A two-dimensional donor in a disc with a magnetic field: local-energy bounds

In effective atomic units, H = ½(−i∇ + A)² − 1/r acts in the 2D continuum region r < 10, with ψ = 0 at r = 10. The vector potential A_φ = 0.025r describes a uniform field B = 0.05. States go as e^(imφ). Bound E, the lowest level with m = −2, from both sides. Levels are counted within that sector.

Bounds, including intermediate ones, are rounded outwards (lower ones down, upper ones up). Gaps and shortfalls come from the printed numbers.

Here ½(m/r + A_φ)² = 2/r² − 0.05 + 0.0003125r². The terms −0.05 + 0.0003125r² are at least −0.05. Removing the wall at r = 10 lowers every level, to the Coulomb level n = 2 + 1/2 = 5/2, so E ≥ −1²/(2·2.5²) − 0.05 = −0.1300. A share 0.78 of the kinetic energy holds −1/r above its level n = 5/2, −0.08/0.78. The other 0.22 sees the empty cavity, whose lowest level exceeds 0.1318, so E ≥ 0.22·0.1318 − 0.08/0.78 − 0.05 ≥ −0.1236. The tangent 1/r ≤ (15/8)/r² + 2/15 turns the empty cavity's Bessel order 2 into 1/2. That function's first positive zero exceeds 3.141, so E ≥ 3.141²/200 − 2/15 − 0.05 ≥ −0.1341.

Put r = 10x and write the radial function as r² f(x). On 0 < x < 1,
  Hf = [−4x f″ − 20f′ − (80 + 40x − 25x³)f]/(800x).
The boundary condition is f(1) = 0. If f > 0 inside, E lies between the extremes of the local energy e = Hf/f (Barta). For e to stay finite, f needs f′(0) = −4f(0) (the cusp) and f″(1) = −5f′(1).

For f = a₀ + a₁x + a₂x² + a₃x³ that means 4a₀ + a₁ = 0, a₀ + a₁ + a₂ + a₃ = 0 and 5a₁ + 12a₂ + 21a₃ = 0, so f = 9 − 36x + 43x² − 16x³ = (1 − x)(9 − 27x + 16x²). It has a zero between 0 and 1/2, since f(1/2) = −1/4, and gives no bound.

Degree 5 allows:
  f = (1 − x)(13 − 39x + 71x² − 64x³ + 21x⁴) = 13 − 52x + 110x² − 135x³ + 85x⁴ − 21x⁵,
  f′ = −52 + 220x − 405x² + 340x³ − 105x⁴,
  f″ = 220 − 810x + 1020x² − 420x³,
  800x·Hf = −1640x + 4620x² − 4155x³ + 1080x⁴ + 1030x⁵ − 2535x⁶ + 2125x⁷ − 525x⁸,
  e = (−328 + 596x − 235x² − 19x³ + 187x⁴ − 320x⁵ + 105x⁶)/(2080 − 6240x + 11360x² − 10240x³ + 3360x⁴).
Expand both polynomials in x^j(1 − x)^(6 − j):
j | numerator | denominator | ratio
0 | −328 | 2080 | −0.158
1 | −1372 | 6240 | −0.220
2 | −2175 | 11360 | −0.191
3 | −1559 | 14400 | −0.108
4 | −240 | 9600 | −0.025
5 | 69 | 2720 | 0.025
6 | −14 | 320 | −0.044
The denominators are positive, so f has no other zero and e is a weighted mean of the ratios. Rows 1 and 5, rounded outwards, prove −0.220 ≤ E ≤ 0.026. Subdivision sharpens that to −0.181 ≤ E ≤ −0.015, with e least near x = 0.20.

Degree 7 does better:
  f = (1 − x)(75 − 225x + 332x² − 313x³ + 199x⁴ − 78x⁵ + 14x⁶) = 75 − 300x + 557x² − 645x³ + 512x⁴ − 277x⁵ + 92x⁶ − 14x⁷,
  f′ = −300 + 1114x − 1935x² + 2048x³ − 1385x⁴ + 552x⁵ − 98x⁶,
  f″ = 1114 − 3870x + 6144x² − 5540x³ + 2760x⁴ − 588x⁵,
  800x·Hf = −5736x + 21620x² − 34341x³ + 27200x⁴ − 6475x⁵ − 8093x⁶ + 10240x⁷ − 6365x⁸ + 2300x⁹ − 350x¹⁰,
  e = (−5736 + 15884x − 18457x² + 8743x³ + 2268x⁴ − 5825x⁵ + 4415x⁶ − 1950x⁷ + 350x⁸)/(60000 − 180000x + 265600x² − 250400x³ + 159200x⁴ − 62400x⁵ + 11200x⁶).
Expand both polynomials in x^j(1 − x)^(8 − j):
j | numerator | denominator | ratio
0 | −5736 | 60000 | −0.09560
1 | −30004 | 300000 | −0.10001
2 | −67877 | 685600 | −0.09900
3 | −89651 | 923200 | −0.09711
4 | −76452 | 791200 | −0.09663
5 | −43739 | 442400 | −0.09887
6 | −15921 | 159200 | −0.10001
7 | −3250 | 33600 | −0.09673
8 | −308 | 3200 | −0.09625
Rows 1 and 0, rounded outwards, prove −0.10002 ≤ E ≤ −0.09560. Subdivision sharpens that to −0.09836 ≤ E ≤ −0.09560, with e least near x = 0.28.

The next level in the sector is Δ ≈ 0.186 higher. Polynomials fitted to flatten e about a numerical solution's energy, checked exactly, give:
degree | lower | upper | gap/Δ | seconds
5 | −0.115 | −0.075 | 0.22 | 0.006
7 | −0.0987 | −0.0974 | 0.0070 | 0.009
9 | −0.098102 | −0.098078 | 1.3e-4 | 0.01
11 | −0.09809071 | −0.09809035 | 1.9e-6 | 0.02
14 | −0.09809053142 | −0.09809053094 | 2.6e-9 | 0.03

At E ≈ −0.09809 the eigenfunction's series begins 1 − 4x + 7.47x² − 8.94x³ + 8.03x⁴ − 6.04x⁵, and f/75 begins 1 − 4x + 7.43x² − 8.6x³ + 6.83x⁴ − 3.69x⁵. The printed f of degree 7 has ⟨r⟩ ≈ 5.181, against 5.179 for the eigenfunction (both uncertified). Its bounds are 0.015 Δ apart, while its mean energy is only 2.3e-7 Δ above E (from unrounded values). The comparison bounds fall short of the best upper bound by 0.17 Δ (free atom), 0.14 Δ (shared kinetic energy) and 0.19 Δ (inverse-square tangent).

The sector's lowest level of H + g/r is concave in g, with slope ⟨1/r⟩. Local-energy bounds put it above −0.0959151 at g = 0.01, above −0.1002731 at g = −0.01 and below −0.0980905 at g = 0. The two chords give 0.21754 ≤ ⟨1/r⟩ ≤ 0.21826.